Anticommuting sets for a compass model in a field on a strip of three triangles

Each site has a spin ½ with Pauli matrices X, Y, Z, and a string is a product of these. Enclose the lowest eigenvalue E₀ of
  (a) H = −3Y₁Y₂ − 3Z₁Z₃ − 3X₂X₃ − 3Z₂Z₄ − 3Y₃Y₄ − 3Z₃Z₅ − 3X₄X₅ − 2Z₁ − 2Z₂ − Z₃ − 2Z₄ − 2Z₅
  (b) H = −Z₁Z₂ − X₁X₃ − Y₂Y₃ − X₂X₄ − X₃X₄ − Z₃Z₅ − Y₄Y₅ − Z₁ − Z₂ − Z₃ − Z₄ − Z₅

Bounds are rounded outwards (lower ones down, upper ones up). Percentages come from the rounded numbers as printed.

(a) Giving each term its own lowest eigenvalue, E₀ ≥ −30. These terms anticommute:
  Y₁Y₂ with Z₁Z₃, X₂X₃, Z₂Z₄, Z₁, Z₂
  Z₁Z₃ with X₂X₃, Y₃Y₄
  X₂X₃ with Z₂Z₄, Y₃Y₄, Z₃Z₅, Z₂, Z₃
  Z₂Z₄ with Y₃Y₄, X₄X₅
  Y₃Y₄ with Z₃Z₅, X₄X₅, Z₃, Z₄
  Z₃Z₅ with X₄X₅
  X₄X₅ with Z₄, Z₅
A sum Σ aP of mutually anticommuting strings squares to Σ a², so it is at least −√(Σ a²). Splitting the terms into such groups,
  −3Y₁Y₂ − 3X₂X₃ − 3Z₁Z₃ ≥ −√(9 + 9 + 9) = −3√3
  −3Y₃Y₄ − 3X₄X₅ − 3Z₃Z₅ ≥ −√(9 + 9 + 9) = −3√3
  −2Z₁ − 2Z₂ − Z₃ − 2Z₄ − 3Z₂Z₄ − 2Z₅ ≥ −12 (term by term)
and E₀ ≥ −12 − 6√3 ≥ −22.3924.

Putting a = ⟨P⟩ gives Σ⟨P⟩² ≤ 1 on any such set. These inequalities can be added with weights, even where the sets overlap. The weighted sets
  2 × {Y₁Y₂, Z₁}
  2 × {Y₁Y₂, X₂X₃, Z₂}
  3 × {Y₁Y₂, Z₁Z₃, X₂X₃}
  1 × {Y₁Y₂, X₂X₃, Z₂Z₄}
  1 × {X₂X₃, Z₂Z₄, Y₃Y₄}
  1 × {X₂X₃, Y₃Y₄, Z₃}
  1 × {Z₂Z₄, Y₃Y₄, X₄X₅}
  2 × {Y₃Y₄, X₄X₅, Z₄}
  2 × {X₄X₅, Z₅}
  3 × {Y₃Y₄, Z₃Z₅, X₄X₅}
add up to 8⟨Y₁Y₂⟩² + 3⟨Z₁Z₃⟩² + 8⟨X₂X₃⟩² + 3⟨Z₂Z₄⟩² + 8⟨Y₃Y₄⟩² + 3⟨Z₃Z₅⟩² + 8⟨X₄X₅⟩² + 2⟨Z₁⟩² + 2⟨Z₂⟩² + ⟨Z₃⟩² + 2⟨Z₄⟩² + 2⟨Z₅⟩² ≤ 18. By Cauchy–Schwarz, with each squared coupling divided by its coefficient in that sum,
  ⟨H⟩² ≤ 18·(9/8 + 9/3 + 9/8 + 9/3 + 9/8 + 9/3 + 9/8 + 4/2 + 4/2 + 1 + 4/2 + 4/2) = 405,
so E₀ ≥ −9√5 ≥ −20.1247.

For an upper bound, start from the state with Z₁ = Z₂ = Z₃ = Z₄ = Z₅ = 1. With c = cos θ and s = sin θ, U = exp(iθG/2) has U†PU = cP + i·sPG if P anticommutes with G. Apply U in turn for
  G = Y₄X₅, c₁ = 24/25, s₁ = −7/25
  G = Y₁X₂, c₂ = 24/25, s₂ = 7/25
  G = Y₃X₄, c₃ = 24/25, s₃ = 7/25
  G = Y₂X₃, c₄ = 24/25, s₄ = −7/25
Only products of the fixed strings have nonzero means in the starting state, so ⟨Y₁Y₂⟩ = s₂ = 7/25, ⟨Z₁Z₃⟩ = c₂c₃c₄ = 13824/15625, ⟨X₂X₃⟩ = −c₂s₄ = 168/625, ⟨Z₂Z₄⟩ = c₁c₂c₃c₄ = 331776/390625, ⟨Y₃Y₄⟩ = c₁s₃c₄ = 4032/15625, ⟨Z₃Z₅⟩ = c₁c₃c₄ = 13824/15625, ⟨X₄X₅⟩ = −s₁ = 7/25, ⟨Z₁⟩ = c₂ = 24/25, ⟨Z₂⟩ = c₂c₄ = 576/625, ⟨Z₃⟩ = c₃c₄ = 576/625, ⟨Z₄⟩ = c₁c₃ = 576/625, ⟨Z₅⟩ = c₁ = 24/25. This gives ⟨H⟩ = −3·(7/25) − 3·(13824/15625) − 3·(168/625) − 3·(331776/390625) − 3·(4032/15625) − 3·(13824/15625) − 3·(7/25) − 2·(24/25) − 2·(576/625) − 576/625 − 2·(576/625) − 2·(24/25) ≤ −19.5649.

Hence −20.1247 ≤ E₀ ≤ −19.5649, a gap of 2.9% of the trial energy's depth below the spectrum's mean (at 0). Numerically (uncertified) E₀ ≈ −19.6194, so the lower bound has 90% of the slack. In the numerical ground state the sets have Σ⟨P⟩² ≈ 1.00, 1.00, 0.95, 0.89, 0.86, 1.00, 0.89, 1.00, 1.00, 0.95. Equality in the bound would need, among other things, ⟨X₂X₃⟩ ≈ 0.34, ⟨Y₃Y₄⟩ ≈ 0.34 and ⟨Y₁Y₂⟩ ≈ 0.34, where that state has 0.24, 0.24 and 0.29.

(b) Term by term, E₀ ≥ −12. These terms anticommute:
  Z₁Z₂ with X₁X₃, Y₂Y₃, X₂X₄
  X₁X₃ with Y₂Y₃, Z₃Z₅, Z₁, Z₃
  Y₂Y₃ with X₂X₄, X₃X₄, Z₃Z₅, Z₂, Z₃
  X₂X₄ with Y₄Y₅, Z₂, Z₄
  X₃X₄ with Z₃Z₅, Y₄Y₅, Z₃, Z₄
  Z₃Z₅ with Y₄Y₅
  Y₄Y₅ with Z₄, Z₅
Grouping the terms,
  −X₁X₃ − Z₃ ≥ −√(1 + 1) = −√2
  −Y₂Y₃ − X₃X₄ − Z₃Z₅ ≥ −√(1 + 1 + 1) = −√3
  −X₂X₄ − Z₄ − Y₄Y₅ ≥ −√(1 + 1 + 1) = −√3
  −Z₁ − Z₂ − Z₁Z₂ − Z₅ ≥ −4 (term by term)
and E₀ ≥ −4 − √2 − 2√3 ≥ −8.8784.

The weighted sets
  1 × {X₁X₃, Z₁}
  1 × {Z₁Z₂, X₁X₃, Y₂Y₃}
  1 × {Y₂Y₃, X₂X₄, Z₂}
  1 × {Y₂Y₃, X₃X₄, Z₃}
  1 × {X₂X₄, Y₄Y₅, Z₄}
  1 × {X₃X₄, Z₃Z₅, Y₄Y₅}
  1 × {Y₄Y₅, Z₅}
add up to ⟨Z₁Z₂⟩² + 2⟨X₁X₃⟩² + 3⟨Y₂Y₃⟩² + 2⟨X₂X₄⟩² + 2⟨X₃X₄⟩² + ⟨Z₃Z₅⟩² + 3⟨Y₄Y₅⟩² + ⟨Z₁⟩² + ⟨Z₂⟩² + ⟨Z₃⟩² + ⟨Z₄⟩² + ⟨Z₅⟩² ≤ 7. By Cauchy–Schwarz,
  ⟨H⟩² ≤ 7·(1 + 1/2 + 1/3 + 1/2 + 1/2 + 1 + 1/3 + 1 + 1 + 1 + 1 + 1) = 385/6,
so E₀ ≥ −8.0105.

For an upper bound, start from the state with Z₁ = Z₂ = Z₃ = Z₄ = Z₅ = 1. Apply U in turn for
  G = Y₂X₄, c₁ = 24/25, s₁ = −7/25
  G = X₃Y₄, c₂ = 12/13, s₂ = −5/13
  G = Y₄X₅, c₃ = 24/25, s₃ = 7/25
  G = Y₁X₃, c₄ = 24/25, s₄ = −7/25
Then ⟨Z₁Z₂⟩ = c₁c₄ = 576/625, ⟨X₁X₃⟩ = −s₄ = 7/25, ⟨Y₂Y₃⟩ = s₁s₂c₄ = 168/1625, ⟨X₂X₄⟩ = −s₁c₂c₃ = 2016/8125, ⟨X₃X₄⟩ = −c₁s₂c₃ = 576/1625, ⟨Z₃Z₅⟩ = c₂c₃c₄ = 6912/8125, ⟨Y₄Y₅⟩ = s₃ = 7/25, ⟨Z₁⟩ = c₄ = 24/25, ⟨Z₂⟩ = c₁ = 24/25, ⟨Z₃⟩ = c₂c₄ = 288/325, ⟨Z₄⟩ = c₁c₂c₃ = 6912/8125, ⟨Z₅⟩ = c₃ = 24/25. This gives ⟨H⟩ = −576/625 − 7/25 − 168/1625 − 2016/8125 − 576/1625 − 6912/8125 − 7/25 − 24/25 − 24/25 − 288/325 − 6912/8125 − 24/25 ≤ −7.6551.

Hence −8.0105 ≤ E₀ ≤ −7.6551, a gap of 4.6% of the trial energy's depth below the spectrum's mean (at 0). Numerically E₀ ≈ −7.6988, so the lower bound has 88% of the slack. In the ground state the sets have Σ⟨P⟩² ≈ 0.99, 0.92, 1.00, 0.94, 0.88, 0.92, 1.00. Equality in the bound would need, among other things, ⟨X₁X₃⟩ ≈ 0.44, ⟨X₂X₄⟩ ≈ 0.44 and ⟨X₃X₄⟩ ≈ 0.44, where that state has 0.26, 0.29 and 0.30.